Casimir inequalities for the spin-½ Heisenberg two-leg ladder

Each cell n ∈ ℤ has spins aₙ and bₙ of length ½ (ħ = 1), and

H = Σₙ [2 (aₙ·aₙ₊₁ + bₙ·bₙ₊₁) + aₙ·bₙ].

Bound the ground-state energy per cell, e, in exact rationals by adding angular momenta.

Bounds and percentage ranges are rounded outwards (lower ends down, upper ends up). The gap and percentages come from the printed bounds.

Averaged over n, let x = ⟨aₙ·aₙ₊₁ + bₙ·bₙ₊₁⟩/2 and y = ⟨aₙ·bₙ⟩, so that e = 4x + y. A block here is two groups of spins, with one coupling inside each and one between them. The pairs in a group of total length A add up to [A(A + 1) − Σs(s + 1)]/2, and groups of lengths A ≥ B have a scalar product in [−B(A + 1), AB]. A block's lowest level, averaged over its images under the lattice's symmetries, is a linear inequality on the means, and a linear program combines these.

Single bonds give x ≥ −3/4 and y ≥ −3/4, so e ≥ −3 − 3/4 = −15/4 = −3.75.

Blocks of three spins:
- a₂·(a₁ + a₃) ≥ −½×(1 + 1), so x ≥ −1/2 (the last optimum had −3/4).
- a₁·(b₁ + a₂) ≥ −½×(1 + 1), so x + y ≥ −1 (was −3/2).
Then e = 3x + (x + y) ≥ −3/2 − 1 = −5/2 = −2.5. An optimal point is x = −1/2, y = −1/2.

Blocks of four spins:
- a₂·(a₁ + b₂ + a₃) ≥ −½×(3/2 + 1), so 2x + y ≥ −5/4 (was −3/2).
Then e = 2x + (2x + y) ≥ −1 − 5/4 = −9/4 = −2.25. An optimal point is x = −1/2, y = −1/4. Such blocks of five or six gain nothing in x and y alone.

All two-group blocks of up to six among seven consecutive spins (ordered a₁, b₁, a₂, …), with 7 unknowns, stay at −9/4.

From above, take products of blocks in which two groups at full length are coupled to their least total spin. The projection theorem gives the moments, and a bond between blocks has their product. Periods of 1, 2, 3 and 4 cells were searched.
- Single spins, repeated every two cells: point a₁, b₂ up and b₁, a₂ down. Then x = −1/4 and y = −1/4, so e ≤ −5/4 = −1.25.
- Pairs, repeated every two cells: couple a₁ with a₂ to a singlet, so that ⟨a₁·a₂⟩ = −3/4; likewise b₁ with b₂. Then x = (−2×3/4 + 2×0)/4 = −3/8 and y = 0, so e ≤ −3/2 = −1.5.
- Up to five spins: nothing lower was found.

Numerically, weighted clusters of 13 spins certify e ≥ −1.981 (1 s for the best cluster tried), and a matrix-product state of bond dimension 32 certifies e ≤ −1.937 (0.7 s). The gap between the rational bounds −9/4 and −3/2 is 0.750, about 39% of |e| ≈ 1.937. By the numerical bounds, the rational lower bound's own error is 35 to 42% of that gap.

The matrix-product state has x = −0.4136 and y = −0.2835 (uncertified). Its excess over −9/4 is the sum of each inequality's slack times its multiplier:

inequality | slack | multiplier | product
x ≥ −1/2 | 0.0864 | 2 | 0.1728
2x + y ≥ −5/4 | 0.1393 | 1 | 0.1393

These products, from the rounded means, add up to 0.3121.

With coupling J on the y bonds, e = 4x + Jy. The inequalities above give:

J | optimal x, y | e ≥
0 to 2 | −1/2, −1/4 | −2 − (1/4)J
2 to 8 | −1/4, −3/4 | −1 − (3/4)J